Three lower bounds compared for a linear-plus-quadratic potential in three dimensions

(a) A particle in three dimensions has H = −∇² + V with V = r²/2 + r (ħ²/2m = 1). E₀ is its lowest energy with angular momentum ℓ = 1. Bound E₀ by a solvable potential, by a factorization and by Temple's inequality.
(b) As in (a), with V = r²/2 + 2r.

Bounds are rounded outwards (lower ones down, upper ones up), and energy variances are rounded up. Gaps, percentages and ratios of misses come from the rounded numbers as printed.

(a) Writing ψ = rYf(r), with Y a spherical harmonic, makes f a radial function in 5 dimensions, with ∇²f = f″ + 4f′/r and weight r⁴.

The isotonic potential V₀ = 49r²/100 − 26/(25r²) has levels eₙ = (7/10)(4n + 21/5). Since
  r²(V − V₀ − 61/32) = r⁴/100 + r³ − 61r²/32 + 26/25 = (r − 5/4)²(r²/100 + 41r/40 + 41/64) + 999/25600 ≥ 0
min–max gives E₀ ≥ 147/50 + 61/32 = 3877/800.

For real W(r), integrating ‖f′ + Wf‖² by parts gives H = A†A + U, with A = d/dr + W and U = V + div W − W², where div W = W′ + 4W/r (it is enough to treat f that vanish near r = 0). As A†A ≥ 0, E₀ ≥ inf U, and a number lies under U if the difference can be written with no negative term. With W = br + a, U = (1/2 − b²)r² + (1 − 2ab)r + 5b − a² + 4a/r, and inf U is largest near a = 0.308 and b = 0.707. For W = 7r/10 + 3/10,
  div W = 7/2 + 6/(5r) and W² = 49r²/100 + 21r/50 + 9/100
  U = r²/100 + 29r/50 + 341/100 + 6/(5r)
  r(U − 3183/625) = r³/100 + 29r²/50 − 4207r/2500 + 6/5 = (r − 7/5)²(r/100 + 76/125) + 26/3125 ≥ 0
so E₀ ≥ 3183/625 > 5.092.

Let E₁ be the next level in this sector. The isotonic potential V₀ = 49r²/100 − 81/(100r²) has levels eₙ = (7/10)(4n + 22/5). Since
  r²(V − V₀ − 5/3) = r⁴/100 + r³ − 5r²/3 + 81/100 = r(r − 1)²(r/100 + 51/50) + (289/900)(r − 27/17)² + 19r²/450 ≥ 0
min–max gives E₁ ≥ 147/25 + 5/3 = 566/75 > 15/2. If E₁ ≥ ρ, then (H − E₀)(H − ρ) ≥ 0, so a state of mean energy η < ρ and variance σ² gives Temple's bounds η − σ²/(ρ − η) ≤ E₀ ≤ η.

For f = (1 + 6r)φ with φ = e^(−2r), (H − 5)f = (3r³ + 13r²/2 − 53r + 63 − 16/r)φ. Averaging over the normalized φ², ⟨rⁿ⁺¹⟩/⟨rⁿ⟩ = (n + 5)/4, so ⟨1/r²⟩ = 4/3, ⟨1/r⟩ = 1, ⟨r⟩ = 5/4, ⟨r²⟩ = 15/8, ⟨r³⟩ = 105/32, ⟨r⁴⟩ = 105/16, ⟨r⁵⟩ = 945/64 and ⟨r⁶⟩ = 4725/128. Then
  ‖f‖² = ⟨36r² + 12r + 1⟩ = 135/2 + 15 + 1 = 167/2
  (f, (H − 5)f) = ⟨18r⁴ + 42r³ − 623r²/2 + 325r − 33 − 16/r⟩ = 945/8 + 2205/16 − 9345/16 + 1625/4 − 33 − 16 = 233/8
  ‖(H − 5)f‖² = ⟨9r⁶ + 39r⁵ − 1103r⁴/4 − 311r³ + 3532r² − 6886r + 5665 − 2016/r + 256/r²⟩ = 42525/128 + 36855/64 − 115815/64 − 32655/32 + 13245/2 − 17215/2 + 5665 − 2016 + 1024/3 = 32003/384
so η = 5 + (233/8)/(167/2) = 3573/668 and σ² = (32003/384)/(167/2) − (233/668)² < 0.877. Thus E₀ ≥ 3573/668 − 0.877/(15/2 − 3573/668) > 4.941.

So 5.092 ≤ E₀ ≤ 5.349, a gap of 4.9% of the height above the bottom of the well. Numerically (uncertified) E₀ ≈ 5.2227. On the same scale the lower bounds 4.846, 5.092 and 4.941 miss it by 7.2%, 2.5% and 5.4%, and the upper by 2.4%. Here the factorization comes 0.2817/0.1307 ≈ 2.2 times closer than Temple's inequality.

(b) The isotonic potential V₀ = 4r²/9 − 14/(9r²) has levels eₙ = (2/3)(4n + 11/3). Since
  r²(V − V₀ − 225/64) = r⁴/18 + 2r³ − 225r²/64 + 14/9 = (r − 9/8)²(r²/18 + 17r/8 + 153/128) + 3151/73728 ≥ 0
min–max gives E₀ ≥ 22/9 + 225/64 = 3433/576.

With W = br + a, U = (1/2 − b²)r² + (2 − 2ab)r + 5b − a² + 4a/r, and inf U is largest near a = 0.548 and b = 0.707. For W = 7r/10 + 1/2,
  div W = 7/2 + 2/r and W² = 49r²/100 + 7r/10 + 1/4
  U = r²/100 + 13r/10 + 13/4 + 2/r
  r(U − 162/25) = r³/100 + 13r²/10 − 323r/100 + 2 = (r − 1)²(r/100 + 39/200) + (9/8)(r − 19/15)² ≥ 0
so E₀ ≥ 162/25 = 6.48.

The isotonic potential V₀ = 49r²/100 − 36/(25r²) has levels eₙ = (7/10)(4n + 19/5). Since
  r²(V − V₀ − 13/4) = r⁴/100 + 2r³ − 13r²/4 + 36/25 = r(r − 1)²(r/100 + 101/50) + (39/50)(r − 101/78)² + 1031/7800 ≥ 0
min–max gives E₁ ≥ 273/50 + 13/4 = 871/100 > 26/3.

For f = φ = e^(−3r/2), (H + 9/4)f = (r²/2 + 2r + 6/r)φ. Averaging over the normalized φ², ⟨rⁿ⁺¹⟩/⟨rⁿ⟩ = (n + 5)/3, so ⟨1/r²⟩ = 3/4, ⟨1/r⟩ = 3/4, ⟨r⟩ = 5/3, ⟨r²⟩ = 10/3, ⟨r³⟩ = 70/9 and ⟨r⁴⟩ = 560/27. Then
  (f, (H + 9/4)f) = ⟨r²/2 + 2r + 6/r⟩ = 5/3 + 10/3 + 9/2 = 19/2
  ‖(H + 9/4)f‖² = ⟨r⁴/4 + 2r³ + 4r² + 6r + 24 + 36/r²⟩ = 140/27 + 140/9 + 40/3 + 10 + 24 + 27 = 2567/27
so η = −9/4 + 19/2 = 29/4 and σ² = 2567/27 − (19/2)² = 521/108. Thus E₀ ≥ 29/4 − (521/108)/(26/3 − 29/4) = 2353/612 > 3.84.

So 6.48 ≤ E₀ ≤ 7.25, a gap of 11% of the height above the bottom of the well. Numerically (uncertified) E₀ ≈ 6.747. On the same scale the lower bounds 5.96, 6.48 and 3.84 miss it by 12%, 4.0% and 43%, and the upper by 7.5%. Here the factorization comes 0.787/0.267 ≈ 2.9 times closer than the solvable potential.